Entropy of a five-state model with exclusions on the square lattice

Each site of the infinite square lattice is in one of the states a, b, c, d, e. Nearest neighbours may not form the pairs bd, be, cc, cd, ce, de or ee, in either order. All allowed configurations have weight 1. Bound κ = lim Z^(1/N), where Z sums these weights on a rectangle of N sites with free boundaries. The entropy per site is ln κ.

Bounds are rounded outwards (lower ones down, upper ones up). Gaps and percentages come from the printed numbers.

Let λₙ and μₙ be the growth factors of Z per row on an open strip and on a cylinder, with rows of n sites. Building Z column by column instead uses a matrix S that is symmetric, because the weights are mirror symmetric. Rayleigh's principle for S, with half of a strip as trial vector, gives κ^(n−m) ≥ λₙ/λₘ for odd m < n, and tr Sⁿ gives κⁿ ≤ μₙ for even n (Calkin–Wilf).

Each growth factor is the top eigenvalue of a transfer matrix T. Rows equivalent under spatial symmetry form one class. Entry (i, j) sums the weights of all rows of class j that can follow one of class i. Rows that are forbidden, or that nothing can follow, are left out.

Strip of 1, on a, b, c, d, e: T = [1 1 1 1 1; 1 1 1 0 0; 1 1 0 0 0; 1 0 0 1 0; 1 0 0 0 0] maps (34, 25, 19, 16, 11) to (105, 78, 59, 50, 34), so 105/34 ≤ λ₁ ≤ 50/16. Numerically, λ₁ ≈ 3.1025.
Strip of 2, on aa, ab, ac, ad, ae, bb, bc, dd: T = [1 2 2 2 2 1 2 1; 1 2 2 1 1 1 2 0; 1 2 1 1 1 1 1 0; 1 1 1 2 1 0 0 1; 1 1 1 1 1 0 0 0; 1 2 2 0 0 1 2 0; 1 2 1 0 0 1 1 0; 1 0 0 2 0 0 0 1] maps (59, 50, 41, 31, 25, 43, 34, 17) to (481, 408, 333, 254, 206, 352, 277, 138), so 138/17 ≤ λ₂ ≤ 206/25. Numerically, λ₂ ≈ 8.1610. Closing it changes nothing, so μ₂ = λ₂.
Cylinder of 3, on aaa, aab, aac, aad, aae, abb, abc, add, bbb, bbc, ddd: T = [1 3 3 3 3 3 6 3 1 3 1; 1 3 3 2 2 3 6 1 1 3 0; 1 3 2 2 2 3 4 1 1 2 0; 1 2 2 3 2 1 2 3 0 0 1; 1 2 2 2 2 1 2 1 0 0 0; 1 3 3 1 1 3 6 0 1 3 0; 1 3 2 1 1 3 4 0 1 2 0; 1 1 1 3 1 0 0 3 0 0 1; 1 3 3 0 0 3 6 0 1 3 0; 1 3 2 0 0 3 4 0 1 2 0; 1 0 0 3 0 0 0 3 0 0 1] maps (53, 48, 41, 28, 24, 45, 37, 16, 42, 35, 10) to (1038, 944, 794, 540, 470, 876, 726, 308, 824, 674, 195), so 308/16 ≤ μ₃ ≤ 944/48. Numerically, μ₃ ≈ 19.508.

Each eigenvalue lies between a Rayleigh quotient and the largest ratio (Tv)ᵢ/vᵢ of a positive vector (Collatz–Wielandt), and what follows uses those enclosures unrounded, or the exact values. The table takes the best m, and gives the least gap so far in ln κ over the entropy, Δ ≈ 0.993 per site. The time at n = 5 includes finding μ₅.
n | m | κ ≥ | κ ≤ | gap/Δ | time
2 | 1 | 2.6304 | 2.8568 | 8.3% | <0.01 s
3 | 1 | 2.6619 | – | 7.1% | <0.01 s
4 | 3 | 2.6956 | 2.7067 | 0.41% | 0.01 s
5 | 3 | 2.6970 | – | 0.36% | 0.06 s
6 | 5 | 2.69917 | 2.70018 | 0.038% | 0.5 s
7 | 5 | 2.69932 | – | 0.032% | 0.6 s
8 | 7 | 2.69956 | 2.69968 | 0.0045% | 15 s

Parity matters here: μ₃^(1/3) = 2.6920 is below κ.

Altogether 0.993088 ≤ ln κ ≤ 0.993134. Averaging each interaction independently, like Pauling, gives κ ≈ 5 × (13/25)² = 1.3520, whose logarithm lies 70% of Δ below the lower bound.